He⁺ in a trap and in an electric field of 0.5, m = 1: finding a lower bound with a short, complete proof

An electron moves at distance r from a nucleus of charge 2 fixed at the origin. A harmonic trap of frequency 0.4 is centred on the origin. An electric field of 0.5 is parallel to z. E is the lowest level with angular momentum 1 about the z axis. In atomic units
  H = −∇²/2 + V, with V = −2/r + z/2 + 2r²/25.
A large variational calculation gives a computed E, which guides the searches but is not used in the proofs. The task is to prove a lower bound without a basis set, and to find an upper bound.

The configurations are |z| ≤ r. The lowest state is unique and has no nodes beyond those that its symmetry forces, so it is χ times a function of r and z, where χ = x + iy. As ∇²χ = 0, ∇²(χf) = χΔf, where Δf = ∇²f + 2∇χ·∇f/χ. Then
  |∇r|² = 1, |∇z|² = 1, ∇r·∇z = z/r, Δr = 4/r, Δz = 0.

The local energy of φ = χ exp(−S) is
  W = Hφ/φ = V + ΔS/2 − |∇S|²/2.
For any state ψ of this form, integration by parts gives ⟨ψ|H − W|ψ⟩ = ∫|∇ψ − ψ∇φ/φ|²/2 ≥ 0, so E ≥ inf W (Barta's inequality). Here S must be finite inside the region. It may have cusps, but no kink across a surface, which would add a delta function to W. To be checked by hand, the proof must be short, so allow at most 15 terms in the numerator of W minus a constant, as one fraction in r and z. Limits are for ε → 0⁺. Proved bounds are rounded outwards.

A beam search adds simple terms to S one at a time, within that limit, with constants sized from the variational calculation. At each step it keeps up to three forms of S, judged by their gap to the computed E and the length of the numerator, and in all it tries about 50. The steps below retrace the start of the winning form, and show in hindsight that all but the last fall short of the final bound. Each new term is compared with others that are picked afterwards, from those that do clearly worse, or from the best few of those that are too long for the search.

Start with S = αr + βz, for which
  W = 2(α − 1)/r − α²/2 − β²/2 − αβz/r + z/2 + 2r²/25.
A search over simple configurations finds a few that bound inf W from above.
  At r = 1, z = 1 (along +z), W is W₁ = −α²/2 − αβ − β²/2 + 2α − 71/50.
  At r = 3, z = −3 (along −z), W is W₂ = −α²/2 + αβ − β²/2 + 2α/3 − 217/150.
So inf W ≤ W₁/3 + 2W₂/3 = −α²/2 + αβ/3 − β²/2 + 10α/9 − 647/450 = −223/300 − (9α − 3β − 10)²/162 − (12β − 5)²/324. Whatever the coefficients, that is at most −0.74.

Some candidates for a term γf, with all the coefficients optimized (computed):
  f | terms in the numerator | best γ | inf W
  z³/r | 11 | 0.051 | −0.69
  z² | 7 | −0.062 | −0.63
  r²/(3 + r) | 14 | 0.58 | −0.77
  z³/(5 + r)³ | 40 | 8.8 | −0.67
  r² | 6 | 0.043 | −0.77
  z³/(1 + r) | 28 | 0.064 | −0.69
Another candidate within the limit, r² − z², does better at this step. But the winning form has f = z², for which Δf = 2, so that S = αr + βz + γz² and
  W = 2(α − 1)/r + γ − α²/2 + z/2 + 2r²/25 − (β + 2γz)²/2 − αz(β + 2γz)/r.
A search over simple configurations finds a few that bound inf W from above.
  At r = 2.5, z = −1.5 (at 127° to +z), W is W₁ = −α²/2 + 3αβ/5 − 9αγ/5 − β²/2 + 3βγ − 9γ²/2 + 4α/5 + γ − 21/20.
  At r = 3, z = −3 (along −z), W is W₂ = −α²/2 + αβ − 6αγ − β²/2 + 6βγ − 18γ² + 2α/3 + γ − 217/150.
  At r = 2, z = 0 (at 90° to +z), W is W₃ = −α²/2 − β²/2 + α + γ − 17/25.
So inf W ≤ W₁/4 + W₂/2 + W₃/4 = −α²/2 + 13αβ/20 − 69αγ/20 − β²/2 + 15βγ/4 − 81γ²/8 + 47α/60 + γ − 1387/1200, which is concave. Whatever the coefficients, that is at most −0.608.

Some candidates for a term δf, with all the coefficients optimized (computed):
  f | terms in the numerator | best δ | inf W
  ln(10 + z²) | 17 | −0.34 | −0.622
  z²/(5 + r)² | 34 | −5.6 | −0.589
  z³/r | 14 | −0.0063 | −0.629
  r² − z² | 8 | 0.076 | −0.580
The winning form has f = r² − z², for which Δf = 8, so that S = αr + βz + γz² + δ(r² − z²).
The winning form has one more term, ln(1 + r), which raises inf W to about −0.530 (computed). But no short proof is found beyond this step, so stop here.
This step's optimum has α ≈ 1.08, β ≈ 0.635, γ ≈ 0.00830 and δ ≈ 0.0756. To leave room to round the coefficients, aim for E ≥ −0.6.

Round the coefficients to fractions one at a time, optimizing the rest again. Repeat with larger denominators, and keep the shortest proof found. With S = 43r/40 + 5z/8 + 3(r² − z²)/40,
  ∂S/∂r = 43/40 + 3r/20
  ∂S/∂z = 5/8 − 3z/20
  ΔS = 43/(10r) + 3/5
Multiply W + 0.6 by D = 3200r, which is positive, one part at a time:
  D(V + 0.6) = −6400 + 1920r + 1600rz + 256r³
  DΔS/2 = 6880 + 960r
  D|∇S|²/2 = r(43 + 6r)² + 2z(25 − 6z)(43 + 6r) + r(25 − 6z)²
    = 2474r + 2150z + 516r² − 516z² + 36r³ − 36rz²
  N = D(W + 0.6) = 480 + 406r − 2150z − 516r² + 1600rz + 516z² + 220r³ + 36rz²
Put z = 2rv − r, with r ≥ 0 and 0 ≤ v ≤ 1. Then
  N = 480 + 2556r − 1600r² − 4300rv + 256r³ + 1136r²v − 144r³v + 2064r²v² + 144r³v²
Rounding each coefficient down gives N ≥ 2Q, where
  Q = 240 + 1275r − 800r² − 2150rv + 128r³ + 565r²v − 72r³v + 1030r²v² + 72r³v²
    Its terms come closest to cancelling near r = 3.1, v = 0.15, so try simple squares, including some that are small there, and choose among them by linear programming:
    = (1 − 2rv)²(451 + 38r)/2 + 73r(1 − v)(3 − r)² + 8r(7 − 2r − 6v)² + 23r(1 − v²)(3 − r)² + rv(1 − v)(81 + 10r) + 29/2 + r²v + r³v + 19r³v²
In the final forms, every term is a product of squares and of factors that are nonnegative in the allowed ranges, so W ≥ −0.6 everywhere, and E ≥ −0.6.

For an upper bound, try ψ = χP exp(−S), with S = αr and P a polynomial. With the parameters optimized (computed), a constant polynomial gives −0.114. Add up to three more terms, one at a time, for as long as each closes at least 5% of the gap to the computed E and leaves the working short.
For the first of them, eight candidates are tried. The best, and a few of those that do clearly worse, would give:
  rz: −0.273
  r: −0.134
  r²z: −0.202
  r³: −0.128
  z: −0.329
Keep z.
The other seven are tried for the next term, and are listed in the same way:
  r²: −0.329
  r³: −0.329
  rz: −0.334
  z²: −0.392
Keep z².
The other six are tried for the next term, and are listed in the same way:
  r³: −0.404
  r²z: −0.397
  r: −0.393
  r²: −0.400
Keep r³.

Take S = 5r/4 and P = 110 − 84z + 25z² − r³. By the variational principle E ≤ ⟨WP² + |∇P|²/2⟩/⟨P²⟩, where ⟨X⟩ is the mean of X with weight |χ|² exp(−2S). Here
  W = V + ΔS/2 − |∇S|²/2 = 1/(2r) − 25/32 + z/2 + 2r²/25
  P² = 12100 − 18480z + 12556z² − 220r³ − 4200z³ + 168r³z + 625z⁴ − 50r³z² + r⁶
  |∇P|²/2 = 3528 − 4200z + 252rz + 1250z² − 150rz² + 9r⁴/2
Averaged over directions with weight |χ|², z → 0, z² → r²/5, z³ → 0, z⁴ → 3r⁴/35 and z⁵ → 0. The radial integral has the weight r⁴, with r from 0 to ∞. Every integrand is then a polynomial times an exponential, and ∫rⁿ exp(−kr) = n!/kⁿ⁺¹.
With the exact means, ⟨P²⟩ ≈ 22570 and ⟨WP² + |∇P|²/2⟩ ≈ −9058, which proves E ≤ −0.401.

Together, −0.6 ≤ E ≤ −0.401, a window of 0.199.